Elementary eigenfunctions of an electron and the charges 5 and −3 at E = −2

An electron in ℝ³ has H = −½Δ − 5/r_A + 3/r_B in atomic units, with A and B fixed R apart. In ξ = (r_A+r_B)/R and η = (r_B−r_A)/R, some eigenfunctions are an exponential times a polynomial. At which distances does that happen for axial angular momentum 0 and energy −2? Which levels are these, and what bounds follow at other R?

Bounds are rounded outwards (lower ones down, upper ones up). Slacks come from the printed bounds.

Put p = R and ψ = f(ξ)g(η). Then 2r_Ar_B(H + 2) acts on fg as X + Y, where
X = −(ξ²−1)∂² − 2ξ∂ + p²(ξ²−1) − 2pξ and Y = −(1−η²)∂² + 2η∂ + p²(1−η²) − 8pη,
the last coefficients being R times the charges' sum 2 and difference 8. A solution needs Xf = αf and Yg = −αg. With s = ξ − 1, X acts as follows on the powers of s that multiply e^(−ps):
1 → 0.
So it keeps polynomials of degree 0. In w = −η − 1, −Y has the same form, and keeps those of degree 3:
1 → −6p − 6pw,
w → −2 + (−2p − 2)w − 4pw²,
w² → −8w + (2p − 6)w² − 2pw³,
w³ → −18w² + (6p − 12)w³.

The constant forces α = 0. The leading minors of minus the 4×4 tridiagonal matrix are
6p,
12p²,
−24p³ − 120p²,
144p⁴ − 1440p².
The last vanishes, for p ≠ 0, exactly when p² − 10 = 0. That has one positive root. The zeros of f on ξ > 1 and of g on |η| < 1 then say which level it is, by Sturm's theorem, and it is named after its united-atom limit.

p ≈ 3.162, R₀ in [3.1622, 3.1623], α = 0: f ≈ e^(−pξ) has no node and g ≈ (η+1.66)(η+1.12)(η−0.88)e^(pη) has one node, so this is 2pσ.

By the virial theorem the product RE falls along a level as R grows. So (−2)R₀/R is a lower bound at every R < R₀, and an upper bound at every R > R₀. Here it is beside enclosures from long Laguerre and Legendre series with proved tails, the slack being its distance from their nearer end:
level | R | bound | enclosure | slack/(−E)
2pσ | 3 | E ≥ −2.109 | [−1.933, −1.932] | 9.1%
2pσ | 3.3 | E ≤ −1.916 | [−2.053, −2.052] | 6.6%